The saturation field of the spin-(½, ½, ½, 1) Heisenberg checkerboard ladder

Each cell n ∈ ℤ has spins aₙ, bₙ, cₙ and dₙ of lengths ½, ½, ½ and 1 (ħ = 1), and

H = H₀ − h Sᶻ_total, with H₀ = Σₙ [−aₙ·cₙ − bₙ·dₙ − cₙ·aₙ₊₁ − dₙ·bₙ₊₁ − aₙ·bₙ − cₙ·dₙ + aₙ·dₙ + bₙ·cₙ].

Bracket h_sat, the least h at which the polarized state is a ground state.

Bounds and percentage ranges are rounded outwards (lower ends down, upper ends up), but values after ≈ are rounded to the nearest. Excesses come from the printed numbers.

The polarized state has ⟨H₀⟩ = −3 × 1/4 − 3 × 1/2 + 1/2 + 1/4 = −1.5 per cell. A magnon (one spin lowered by a step) of momentum k costs an eigenvalue of h + T, where the Hermitian matrix T has

T_aa = 0.5, T_bb = 2, T_cc = 1.5, T_dd = 1, T_ab = −0.5, T_ac = −0.5 (1 + e^(−ik)), T_ad = 0.5√2, T_bc = 0.5, T_bd = −0.5√2 (1 + e^(−ik)), T_cd = −0.5√2.

With u = cos k, det(h + T) = h⁴ + 5h³ − 1.5uh² + 5.75h² − 1.75uh + 0.5h + 0.5u − 0.5. This is h(h³ + 5h² + 4.25h − 1.25) at k = 0 and (h + 1)(h³ + 4h² + 3.25h − 1) at k = π. Over all k, the largest root in h occurs at k = π. Below it a magnon lowers the energy, so h_sat ≥ h₁ ≈ 0.23545.

For each spin let ν = s − Sᶻ and β = S⁺/√(2s). Then, summing the quadratic form over sites, H = const + β†(h + T)β + V, with

V = Σₙ [−ν(aₙ)ν(cₙ) − ν(bₙ)ν(dₙ) − ν(cₙ)ν(aₙ₊₁) − ν(dₙ)ν(bₙ₊₁) − ν(aₙ)ν(bₙ) − ν(cₙ)ν(dₙ) + ν(aₙ)ν(dₙ) + ν(bₙ)ν(cₙ) + (h + 1) ν(dₙ)(ν(dₙ) − 1)/2].

Magnons attract through ν(aₙ)ν(cₙ), ν(bₙ)ν(dₙ), ν(cₙ)ν(aₙ₊₁), ν(dₙ)ν(bₙ₊₁), ν(aₙ)ν(bₙ) and ν(cₙ)ν(dₙ), so h₁ might not suffice.

N magnons that change H₀ by E prove h_sat ≥ −E/N. A site named twice is lowered twice. Each row below limits the span from the first magnon to the last, in sites ordered a₁, b₁, c₁, d₁, a₂, …, which cramps the larger N.

N | greatest span | states | momentum | mean span | h_sat ≥ | above h₁?
2 | 48 | 193 | 0 | 2.8 | 0.3492 | yes
3 | 24 | 1152 | 0 | 7.8 | 0.3315 | yes
4 | 12 | 1081 | 0 | 6.8 | 0.3183 | yes
5 | 8 | 522 | 0 | 5.0 | 0.2364 | yes
6 | 6 | 117 | π | 5.5 | 0.0719 | no

The two magnons favour d₁a₂ (19%), a₁a₂ (18%) and a₁c₁ (15%), with the rest spread over other configurations. A matrix-product state of bond dimension 16 has ⟨H₀⟩ ≤ −1.84750 and ⟨Sᶻ⟩ ≥ 1.52471 per cell, which gives h_sat ≥ (−1.5 + 1.84750)/(2.5 − 1.52471) ≥ 0.3563.

From above, H is the sum of the translates of

K = −a₂·c₂ − b₂·d₂ − c₁·a₂ − d₁·b₂ − a₂·b₂ − (1/2) (c₁·d₁ + c₂·d₂) + a₂·d₂ + b₂·c₂ − h[aᶻ₂ + bᶻ₂ + (1/2) (cᶻ₁ + cᶻ₂ + dᶻ₁ + dᶻ₂)],

whose polarized state lies below all its states with 1, 2, 3 and 4 magnons beyond h ≈ 0.648, 0.6804, 0.514 and 0.379 respectively (no larger number needs more than the highest of these), so h_sat ≤ 0.681. Longer runs of sites, and added terms that cancel between translates, give these upper bounds:

best cluster tried of each length | equal shares | best terms added | excess over 0.3563 | time
c₁…d₂ | 0.681 | 0.427 | 20% | 0.1 s
b₁…d₂ | 0.880 | 0.417 | 17% | 0.2 s
a₁…d₂ | 0.457 | 0.410 | 15% | 0.9 s
a₁…a₃ | 0.574 | 0.385 | 8.1% | 5 s

So 0.3563 ≤ h_sat ≤ 0.385, which exceeds h₁ by 51.3 to 63.6%. The lower bound comes from the matrix-product state, and the upper from the row a₁…a₃, by separate certificates that are not printed.

With coupling g on aₙ·dₙ + bₙ·cₙ, and 2, 3 and 4 magnons kept within spans of only 32, 16 and 10 sites, which can understate or hide their binding:

g | h₁ | reached at | from 2 to 4 magnons | best upper bound on a₁…a₃
1.5 | 0.9514 | k = π | 1.0291 (N = 2) | 1.0558
2 | 1.6763 | k = π | 1.7316 (N = 2) | 1.7566
3 | 3.1408 | k = π | 3.1711 (N = 2) | 3.1912